Frustrating spins 1 on an edge-capped tetrahedron

All 5 sites have spin s = 1. H = Σ J Sᵢ·Sⱼ over 8 bonds:
J = 2 on 1–2, 2–5
J = 1 on 2–3, 2–4
J = x on 1–3, 1–4, 1–5, 3–4
As x rises from 0, bound the first point x* at which the ground state's total spin changes.

Bounds are rounded outwards (lower ones down, upper ones up), and the intercepts and slopes of the states' lines are rounded up. Percentages come from the printed bounds.

Write H = A + xB. For x ≤ 0, Lieb–Mattis applies to the sublattices {1,3,4,5} and {2}, of spins 4×1 = 4 and 1, so S = 3. Let E be the lowest energy with S = 3, and F that of the other 5 sectors. Certified diagonalization (<0.1 s) gives, at x = 0:
S | multiplets | energy ≥ | slope ⟨B⟩ ≤
0 | 6 | −5.001 | −1.499
1 | 15 | −6.001 | −0.999
2 | 15 | −6.796 | 0.960
3 | 10 | −7.663 | 3.946
4 | 4 | −1.702 | 3.938
5 | 1 | 5.999 | 4.001

Split B into solvable pieces, with S(…) summing spins:
  0.5 S(1,3,4)² ≥ 0
  S₁·S₅ ≥ −1×(1 + 1) = −2
Subtract the squares' s(s+1) terms, 1.5×2 = 3. So B ≥ −2 − 3 = −5. By Weyl, F ≥ −6.796 − 5x while E's state at x = 0 gives E ≤ −7.662 + 3.946x, so x* ≥ 0.866/8.946 ≥ 0.0968.

E and F are concave, so they lie above their chords and below their states' lines ⟨A⟩ + x⟨B⟩. The spin holds while one of E's lines is under F's chords, and has changed once one of F's lines is under E's chords. A coarse scan first finds the spin changed at x = 0.5, so start there.
x = 0.5: E ≥ −5.7 with line −7.647 + 3.897x, and F ≥ −6.501 (S = 1) with line −5.999 − 0.999x.
  −7.662 + 3.946x minus F's chord is −0.866 at 0 and 0.812 at 0.5, so x* ≥ 0.5×0.866/1.678 ≥ 0.258.
  S = 2's line from x = 0, −6.795 + 0.96x, minus E's chord is 0.868 at 0 and −0.615 at 0.5, so x* ≤ 0.5×0.868/1.483 ≤ 0.293.
x = 0.28: E ≥ −6.561 with line −7.658 + 3.925x, and F ≥ −6.529 (S = 2) with line −6.794 + 0.949x.
  [0, 0.28] is safe: at worst, at 0.28, −6.559 < −6.529.
  −7.658 + 3.925x minus F's chord is −0.03 at 0.28 and 0.8055 at 0.5, so x* ≥ 0.28 + 0.22×0.03/0.8355 ≥ 0.2878.
  −6.794 + 0.949x minus E's chord is 0.03272 at 0.28 and −0.6195 at 0.5, so x* ≤ 0.28 + 0.22×0.03272/0.65222 ≤ 0.2911.
x = 0.293: E ≥ −6.5091 with line −7.6586 + 3.9233x, and F ≥ −6.5163 (S = 2) with line −6.7939 + 0.9477x.
  −7.6586 + 3.9233x minus F's chord is −0.031076 at 0.28 and 0.0072269 at 0.293, so x* ≥ 0.28 + 0.013×0.031076/0.0383029 ≥ 0.2905.
  −6.7939 + 0.9477x minus E's chord is 0.032456 at 0.28 and −0.0071239 at 0.293, so x* ≤ 0.28 + 0.013×0.032456/0.0395799 ≤ 0.2907.

So 0.2905 ≤ x* ≤ 0.2907. The width is 0.069% of the lower end, and Weyl's bound reached 33% of that end. To first order in x, S = 2 would cross at (−6.796 + 7.663)/(3.946 − 0.96) ≈ 0.290. Classical spins start to cant near 0.333. Further diagonalization finds a ground state with S = 2 at x = 0.292; S = 1 at x = 0.5 and 1; S = 0 at x = 1.5, 2, 3, 5 and 10.